Band minimum with Rashba spin–orbit coupling, in a square lattice with plane group p4gm

A spin-½ particle in the infinite plane has H = p² + 0.3 p₁σy − 0.3 p₂σx + V, where p₁ and p₂ are the components of −i∇ along ∇x and across it (on the side of ∇y), and

V = −C₁ + C₂ + C₃
C₁ = cos 2x + cos 2y
C₂ = sin 2x sin y − sin x sin 2y
C₃ = cos 2x cos 2y

Lengths are in units of a/2π and energies of (2πħ/a)²/2m, for a square of side a. Reciprocal vectors G = (h, j) have integer entries, and |G|² = h² + j². Bound its least energy E₁ over all Bloch vectors.

Bounds are rounded outwards (lower ones down, upper ones up), and squared distances are rounded up. Percentages come from the printed numbers.

Term by term V ≥ −(1×2 + 1×2 + 1×1) = −5, and subdividing the cell proves V ≥ v = −1.65. First bound E₀, the least energy of p² + V, whose eigenfunction is positive and so fully symmetric.

function | t = p² | mean square
f₁ = 1 | 0 | 1
f₂ = cos 2x + cos 2y | 4 | 1
f₃ = sin 2x sin y − sin x sin 2y | 5 | 1/2
f₄ = cos 2x cos 2y | 8 | 1/4
f₅ = sin 3x sin 2y − sin 2x sin 3y | 13 | 1/2
f₆ = cos 4x + cos 4y | 16 | 1
f₇ = sin 4x sin y − sin x sin 4y | 17 | 1/2
f₈ = cos 4x cos 2y + cos 2x cos 4y | 20 | 1/2

C₁f₁ = f₂
C₂f₁ = f₃
C₃f₁ = f₄
Vf₁ = −f₂ + f₃ + f₄
C₁f₂ = f₁ + 2 f₄ + (1/2) f₆
C₂f₂ = −(1/2) f₃ − (1/2) f₅ + (1/2) f₇
C₃f₂ = (1/2) f₂ + (1/2) f₈
Vf₂ = −f₁ + 0.5 f₂ − 0.5 f₃ − 2 f₄ − 0.5 f₅ − 0.5 f₆ + 0.5 f₇ + 0.5 f₈

Orthogonal to f₁ and f₂, p² + V ≥ t + v ≥ 2 − 1.65 = 0.35. So E = −0.333 is a lower bound if the Schur complement of p² + V − E on f₁ and f₂ is nonnegative. Each other function lowers that by at most the product of its couplings over t + v − E, which leaves [[a, b], [b, c]], with
a = 0.333 − 0.5/3.683 − 0.25/6.683 ≥ 0.1598
c = 4.833 − 0.125/3.683 − 1/6.683 − 0.125/11.683 − 0.25/14.683 − 0.125/15.683 − 0.125/18.683 ≥ 4.607
|b| = |−1 + 0.25/3.683 + 0.5/6.683| ≤ 0.8574
As a > 0 and ac ≥ b², E₀ ≥ −0.333. From above, f₁ + u f₂ has energy (−2 u + 4.5 u²)/(1 + u²), and u = 0.21 gives E₀ ≤ −0.212. More functions give −0.29395 ≤ E₀ ≤ −0.29394.

Without V the least energy is min [p² − 0.3 |p|] = −0.0225, so E₁ ≥ −1.6725. Multiplying the minimizing spinor plane wave by that eigenfunction gives E₁ ≤ E₀ − 0.0225 ≤ −0.3164. Completing squares, H = (p₁ + 0.15σy)² + (p₂ − 0.15σx)² − 0.045 + V. A gauge field, even a matrix one, can't bring the kinetic energy below that of the spinor's modulus, so this diamagnetic inequality gives E₁ ≥ E₀ − 0.045 ≥ −0.3390. Or give a share s of p² to the spin terms and the rest to V, and add the two parts' least energies. These rows include the best of s = 0.1, 0.2, …, 0.9:

s | spin part ≥ | lattice part ≥ | E₁ ≥
0.1 | −0.2250 | −0.3178 | −0.5428
0.3 | −0.0750 | −0.3791 | −0.4541
0.5 | −0.0450 | −0.4693 | −0.5143

V's symmetries, with the spin turned to match, and time reversal leave 1/8 of the zone, a triangle with corners Γ = (0, 0), X = (1/2, 0) and M = (1/2, 1/2). Keep 218 spinor waves, and use H ≥ p² − 0.3 |p| − 1.65 on the rest, with |p| ≥ |G| − max |k|, in a Schur complement at energy 0.5, to get a lower matrix. Cut the domain into cells, and let μ be the lower matrix's least eigenvalue at k, which is at most the lowest band there. For any point c, μ − |k − c|² is concave in k, so its least value at the corners bounds the whole cell. With rounded entries, eight triangles give E₁ ≥ −0.3223:

corners | μ there | c | squared distance to c | least difference
Γ, (1/8, 0), (1/8, 1/8) | −0.2982, −0.3180, −0.3180 | (0.12, 0.06) | 0.0180, 0.0037, 0.0043 | −0.3223
(1/8, 0), (3/16, 1/16), (1/8, 1/8) | −0.3180, −0.3165, −0.3180 | (0.12, 0.06) | 0.0037, 0.0046, 0.0043 | −0.3223
(1/8, 0), (1/4, 0), (3/16, 1/16) | −0.3180, −0.3095, −0.3165 | (0.15, 0.02) | 0.0011, 0.0104, 0.0033 | −0.3199
(1/8, 1/8), (3/16, 1/16), (1/4, 1/8) | −0.3180, −0.3165, −0.3035 | (0.15, 0.1) | 0.0013, 0.0029, 0.0107 | −0.3194
(1/8, 1/8), (1/4, 1/8), (1/4, 1/4) | −0.3180, −0.3035, −0.2814 | (0.13, 0.12) | 0.0001, 0.0145, 0.0313 | −0.3181
(3/16, 1/16), (1/4, 0), (1/4, 1/8) | −0.3165, −0.3095, −0.3035 | (0.19, 0.06) | 0.0001, 0.0072, 0.0079 | −0.3167
(1/4, 0), X, (1/4, 1/4) | −0.3095, −0.2085, −0.2814 | (0.25, 0.07) | 0.0049, 0.0674, 0.0324 | −0.3144
(1/4, 1/4), X, M | −0.2814, −0.2085, −0.0442 | (0.3, 0.2) | 0.0050, 0.0800, 0.1300 | −0.2885

Ritz's value at about (0.109, 0.102), found by the bisection below, gives E₁ ≤ −0.318564. The slack is the distance to the best upper bound, as a share of E₀ − E₁ ≈ 0.0246. Now bisect the worst cell repeatedly, each half keeping its parent's bound if that is better. Here the corner values and distances aren't rounded.

method | E₁ ≥ | slack | time
diamagnetic | −0.3390 | 83% | –
sharing, s = 0.3 | −0.4541 | 551% | –
one triangle | −0.3312 | 51% | 39 ms
eight triangles | −0.3219 | 14% | 0.4 s
30 triangles | −0.31877 | 0.84% | 2.1 s
120 triangles | −0.318575 | 0.045% | 8.0 s

So −0.318575 ≤ E₁ ≤ −0.318564. At Γ the band is at least −0.2982, so the minimum isn't there. The spin terms gain between 1.09 and 1.10 times what they do without V. At other couplings:

spin–orbit terms times | E₀ − E₁ | without V | a near-best k
0.5 | [0.0061, 0.0062] | 0.0056 | (0.06, 0.05)
1 | [0.0246, 0.0247] | 0.0225 | (0.11, 0.10)
1.5 | [0.0555, 0.0556] | 0.0506 | (0.16, 0.16)